Limits on short-range order in an alloy on the NbO net

The infinite NbO net consists of the integer points (x, y, z) with one or two odd coordinates, with metric R² = x² + y² + z². A fraction θ of the sites hold solute atoms (n = 1), and the rest host atoms (n = 0). Each symmetry class of pairs has a mean P = ⟨nᵢnⱼ⟩ and a Warren–Cowley parameter α = (P − θ²)/(θ − θ²).

class | R² | example | pairs per site
1 | 1 | (1,0,0) to (1,1,0) | 2
2 | 2 | (1,0,0) to (0,1,0) | 4
3 | 3 | (1,1,0) to (0,0,1) | 4

Bound α₃ from both sides, over all arrangements with (θ, α₁, α₂) = (1/3, 0.15, 0.5), (1/2, −0.6, 0.4), (1/4, −0.15, 0.35) or (1/4, 0.2, 0.15).

An inequality that holds in every state of a small cluster can be averaged over all the cluster's symmetry images. That makes it a linear constraint on the moments (θ, P₁, P₂, P₃) in any configuration, periodic or not. Below, a, b, c, … are the values on a cluster's sites, in order, and brackets give the classes of their pairs. Coexisting domains of periodic structures attain any weighted mean of their moments.

For (1/3, 0.15, 0.5), P = (1 + 2α)/9.
Trivially P₁ ≥ 0, so α₁ ≥ −1/2. Let I be the pure host, with moments (0, 0, 0, 0). Let II be solute atoms only where x + y + z ≡ 0 mod 2 (6-site cell, space group Pm-3m), with moments (1/2, 0, 1/2, 0). The mixture (1/3) I + (2/3) II attains it.
On the pair a (1,0,0), b (1,1,0) [in class 1], L₁ = ⟨b(1−a)⟩ = θ − P₁ ≥ 0.
P₁ = θ − L₁ ≤ 1/3, so α₁ ≤ 1. Let III be the pure solute, with moments (1, 1, 1, 1). The mixture (2/3) I + (1/3) III attains it.

Now fix α₁ = 0.15, so that P₁ = 13/90.
Trivially P₂ ≥ 0, so α₂ ≥ −1/2. Let IV be solute atoms only where x + z ≡ 0 mod 2 (3-site cell, space group I4/mmm), with moments (1/3, 0, 0, 1/3). Let V be solute atoms only at (0,1,0), (0,1,1), with periods (2,0,0), (0,2,0), (0,0,2) (6-site cell, space group P4₂/mmc), with moments (1/3, 1/6, 0, 0). The mixture (2/15) IV + (13/15) V attains it.
On (1,0,0), (0,1,0) [in class 2], L₂ = ⟨b(1−a)⟩ = θ − P₂ ≥ 0.
P₂ = θ − L₂ ≤ 1/3, so α₂ ≤ 1. The mixture (43/90) I + (17/45) II + (13/90) III attains it.

Now fix α₂ = 0.5, so that P₁ = 13/90 and P₂ = 2/9.
On the right triangle a (1,0,0), b (1,1,0), c (0,0,1) [ab in class 1; ac in 2; bc in 3], the integer N = b+c−a has ⟨N⟩ = θ and ⟨N²⟩ = 3θ − 2P₁ − 2P₂ + 2P₃, so N(N−1) ≥ 0 gives L₃ = θ − P₁ − P₂ + P₃ ≥ 0.
P₃ = P₁ + P₂ + L₃ − θ ≥ 1/30, so α₃ ≥ −7/20. Let VI be solute atoms only where y ≡ 0 mod 2 (6-site cell, space group P4/mmm), with moments (1/2, 1/3, 1/6, 0). The mixture (11/30) I + (4/15) II + (1/3) VI + (1/30) III attains it.
On the sites of L₃, (a+b−c)(a+b−c−1) ≥ 0 gives L₄ = θ + P₁ − P₂ − P₃ ≥ 0.
P₃ = θ + P₁ − P₂ − L₄ ≤ 23/90, so α₃ ≤ 13/20. Let VII be host atoms only where x + z ≡ 0 mod 2 (3-site cell, space group I4/mmm), with moments (2/3, 1/3, 1/3, 2/3). The mixture (43/90) I + (7/45) II + (1/3) VII + (1/30) III attains it. These bounds on α₃ span 67% of a lone pair's range, −1/2 to 1.

For (1/2, −0.6, 0.4), P = (1 + α)/4, so P₁ = 1/10 and P₂ = 7/20.
On a (1,0,0), b (0,1,0), c (1,1,0), d (0,0,1), e (1,0,1) [ac, ae, bc, de in 1; ab, ad, bd, ce in 2; be, cd in 3], N = a+b+c+d+e has ⟨N⟩ = 5θ and ⟨N²⟩ = 5θ + 8P₁ + 8P₂ + 4P₃, so (N−2)(N−3) ≥ 0 gives L₅ = 3 − 10θ + 4P₁ + 4P₂ + 2P₃ ≥ 0.
P₃ = (10θ + L₅ − 3 − 4P₁ − 4P₂)/2 ≥ 1/10, so α₃ ≥ −3/5. Let VIII be solute atoms only at (1,0,0), (0,1,0), (0,1,1), with periods (2,0,0), (0,2,0), (0,0,2) (6-site cell, space group Pmmm), with moments (1/2, 1/6, 1/6, 1/3). The mixture (11/20) II + (3/10) VIII + (3/20) VI attains it.
P₃ = θ + P₁ − P₂ − L₄ ≤ 1/4, so α₃ ≤ 0. The mixture (1/20) I + (3/20) IV + (1/2) II + (3/10) VII attains it. These bounds on α₃ span 30% of a lone pair's range, −1 to 1.

For (1/4, −0.15, 0.35), P = (1 + 3α)/16, so P₁ = 11/320 and P₂ = 41/320.
Trivially P₃ ≥ 0, so α₃ ≥ −1/3. Let IX be solute atoms only at (0,0,1), with periods (2,0,0), (0,2,0), (0,0,2) (6-site cell, space group P4/mmm), with moments (1/6, 0, 0, 0). The mixture (7/32) I + (51/160) IX + (33/160) V + (41/160) II attains it.
P₃ = θ + P₁ − P₂ − L₄ ≤ 5/32, so α₃ ≤ 1/2. The mixture (143/320) I + (21/80) IV + (3/16) II + (33/320) VII attains it. These bounds on α₃ span 63% of a lone pair's range, −1/3 to 1.

For (1/4, 0.2, 0.15), P = (1 + 3α)/16, so P₁ = 1/10 and P₂ = 29/320.
Trivially P₃ ≥ 0, so α₃ ≥ −1/3. The mixture (61/160) I + (57/160) V + (9/64) II + (39/320) VI attains it.
On the sites of L₅, N = a+b−c+d−e has ⟨N⟩ = θ and ⟨N²⟩ = 5θ − 8P₁ + 8P₂ − 4P₃, so N(N−1) ≥ 0 gives L₆ = θ − 2P₁ + 2P₂ − P₃ ≥ 0.
P₃ = θ − 2P₁ + 2P₂ − L₆ ≤ 37/160, so α₃ ≤ 9/10. The mixture (167/320) I + (3/20) IV + (9/160) V + (87/320) VII attains it. These bounds on α₃ span 93% of a lone pair's range, −1/3 to 1.

The searches whose results were kept took 0.01 s, with candidate clusters and inequalities already listed.